Contact forces on a line: energy bounds for AABBC with masses 3 : 4 : 1

Particles on a continuous line, at zero total momentum, have H = Σpᵢ²/2mᵢ − Σgᵢⱼ δ(xᵢ − xⱼ), with ħ = 1, masses m_A = 3, m_B = 4 and m_C = 1, and couplings g_AA = 3, g_AB = 4, g_AC = −1, g_BB = 2 and g_BC = 4. Like particles are bosons. Bound the bottom E of the spectrum of AABBC, and test its stability.

Bounds given as decimals are rounded outwards (lower ones down, upper ones up), and decimal values of ε down. Percentages come from the printed numbers.

Pairs. If the kinetic energy is shared out as Σaᵢⱼpᵢⱼ², with pᵢⱼ conjugate to xᵢ − xⱼ, each attractive pair contributes at least −g²/4a. With μ the reduced mass, the naive a = 1/(8μ) drops the pairs' overall motion, and Hall and Post's a = (mᵢ + mⱼ)/(2μΣm) does not. Their optimized version also mixes spectators' momenta into each pᵢⱼ (particles are numbered alphabetically). Percentages are gaps to the best upper bound, relative to its size.
The attractive pairs AA, AB, BB and BC get a = (1/12, 7/96, 1/16, 5/32) and E ≥ −27 + 4 × (−384/7) − 16 + 2 × (−128/5) = −10977/35 (159%), or a = (2/15, 49/360, 2/15, 5/24) and E ≥ −135/8 + 4 × (−1440/49) − 15/2 + 2 × (−96/5) ≥ −180.4 (49%). With p₁₂ = (p₁ − p₂)/2, p₁₃ = (p₁ − p₃)/2 − (1/17)p₂ − (1/170)p₄ − (2/17)p₅, p₃₄ = (p₃ − p₄)/2 and p₃₅ = (p₃ − p₅)/2 + (128/321)(p₁ + p₂) + (79/214)p₄, the shares can be a = (0.13135, 0.16168, 0.081306, 0.31504), rounded down, and E ≥ −153.8 (27%).

Orderings. Cut space into the orderings of the particles, and split each contact's g into shares y and y′ for the two orderings that meet there. In one ordering, give the particles numbers u that step up by y from left to right. Completing the squares |∂ᵢΨ + 2mᵢuᵢΨ|², with Σmu shifted to 0, absorbs those shares and leaves the energy ε = −2[Σmu² − (Σmu)²/Σm], so E ≥ min ε. One choice is y = g/2. Another is Barta's, 2mᵢuᵢ = −∂ᵢ ln ψ for ψ = exp(−Σκᵢⱼ|xᵢ − xⱼ|) with κ = μg, and then ε is ψ's local energy. Mirror images are counted together.
Here κ = 9/2 (AA), 48/7 (AB), −3/4 (AC), 4 (BB) and 16/5 (BC).
ordering | ε for y = g/2 | 2mu from ψ | its ε
AABBC | −1672/15 | −489/28, −237/28, 228/35, 508/35, 49/10 | −106.5
AABCB | −1166/5 | −489/28, −237/28, 228/35, −3/2, 732/35 | −123.9
AACBB | −988/15 | −489/28, −237/28, −79/10, 452/35, 732/35 | −169.6
ABABC | −2752/15 | −489/28, −36/5, 21/4, 508/35, 49/10 | −100.3
ABACB | −1777/15 | −489/28, −36/5, 21/4, −3/2, 732/35 | −117.8
ABBAC | −1297/15 | −489/28, −36/5, 4/5, 531/28, 49/10 | −129.4
ABBCA | −1168/15 | −489/28, −36/5, 4/5, 32/5, 489/28 | −128.8
ABCAB | −1732/15 | −489/28, −36/5, 0, 15/4, 732/35 | −114.4
ABCBA | −256 | −489/28, −36/5, 0, 36/5, 489/28 | −114.7
ACABB | −553/15 | −489/28, −32/5, −279/28, 452/35, 732/35 | −163.4
ACBAB | −2122/15 | −489/28, −32/5, −4/5, 15/4, 732/35 | −128.5
BAABC | −2548/15 | −732/35, −15/4, 21/4, 508/35, 49/10 | −100.0
BAACB | −1612/15 | −732/35, −15/4, 21/4, −3/2, 732/35 | −117.5
BABAC | −2287/15 | −732/35, −15/4, 4/5, 531/28, 49/10 | −129.1
BACAB | −39 | −732/35, −15/4, 0, 15/4, 732/35 | −114.1
BBAAC | −1372/15 | −732/35, −452/35, 279/28, 531/28, 49/10 | −164.1
Halving is limited by ABCBA, where u = (0, 2, 4, 6, 8) and E ≥ −2[368 − 60²/15] = −256 (111%). Barta's choice is limited by AACBB, and gives E ≥ −169.6 (40%).

Best shares. Maximizing min ε, with y + y′ ≥ g at each contact, is a convex problem, whose solution is rounded here. The last column compares its multipliers with the orderings' probabilities in the best one-term trial state, each rounded so that they add up to 1.
ordering | y | ε | probability
AABBC | 1.5, 2.361, 1, 1.344 | −121.7 | 0.123 / 0.135
AABCB | 1.5, 1.981, −0.573, 2.656 | −121.7 | 0.037 / 0.034
AACBB | 1.5, −2.251, 4.573, 1 | −121.7 | 0.027 / 0.023
ABABC | 2.159, 1.639, 1.409, 0.937 | −121.7 | 0.127 / 0.140
ABACB | 1.903, 2.019, −1.422, 3.063 | −121.7 | 0.036 / 0.036
ABBAC | 2.325, 1, 2.591, −0.443 | −121.7 | 0.130 / 0.128
ABBCA | 2.172, 1, 3.019, −0.557 | −121.7 | 0.039 / 0.038
ABCAB | 1.887, 1.318, 0.422, 2.005 | −121.7 | 0.029 / 0.030
ABCBA | 1.995, 0.981, 0.981, 1.995 | −121.7 | 0.017 / 0.018
ACABB | −0.271, 1.251, 2.805, 1 | −121.7 | 0.029 / 0.026
ACBAB | −0.419, 2.682, 1.195, 1.828 | −121.7 | 0.034 / 0.033
BAABC | 1.841, 1.5, 1.586, 0.671 | −121.7 | 0.109 / 0.120
BAACB | 2.097, 1.5, −1.596, 3.329 | −121.7 | 0.030 / 0.031
BABAC | 1.675, 1.399, 2.414, −0.581 | −121.7 | 0.116 / 0.109
BACAB | 2.113, 0.596, 0.596, 2.113 | −121.7 | 0.012 / 0.013
BBAAC | 1, 2.601, 1.5, −0.729 | −121.7 | 0.105 / 0.086
So E ≥ −121.7, and with six decimals in y, E ≥ −121.67 (0.46%, 0.1 s).

Upper bounds. The state exp(−Σ c × gap between neighbours) is continuous if each rate c depends only on the two groups that the gap separates, and an ordering then has weight Π1/c, as does its mirror image.
Barta's ψ has c = 489/28 (A|ABBC), 732/35 (B|AABC), 49/10 (C|AABB), 363/14 (AA|BBC), 3453/140 (AB|ABC), 3341/140 (AC|ABB), 1184/35 (BB|AAC) and 1359/70 (BC|AAB), and the weighted mean of its unrounded ε gives E ≤ −119.9. Rates (18, 21, 5.4, 26, 25, 23, 32, 21) give −120.61, and a sum of six such terms gives −121.11 (9.9 s).

Result. The same method bounds the fragments, whose energies are the break-up thresholds. For the whole cluster, −121.67 ≤ E ≤ −121.11. The thresholds obey E(AABB) ≥ −106.30, E(ABBC) ≥ −58.83, E(AAB) + E(BC) ≥ −51.24 and E(AABC) ≥ −47.74, and the rest are no lower than the last, so AABBC is stable by at least 14.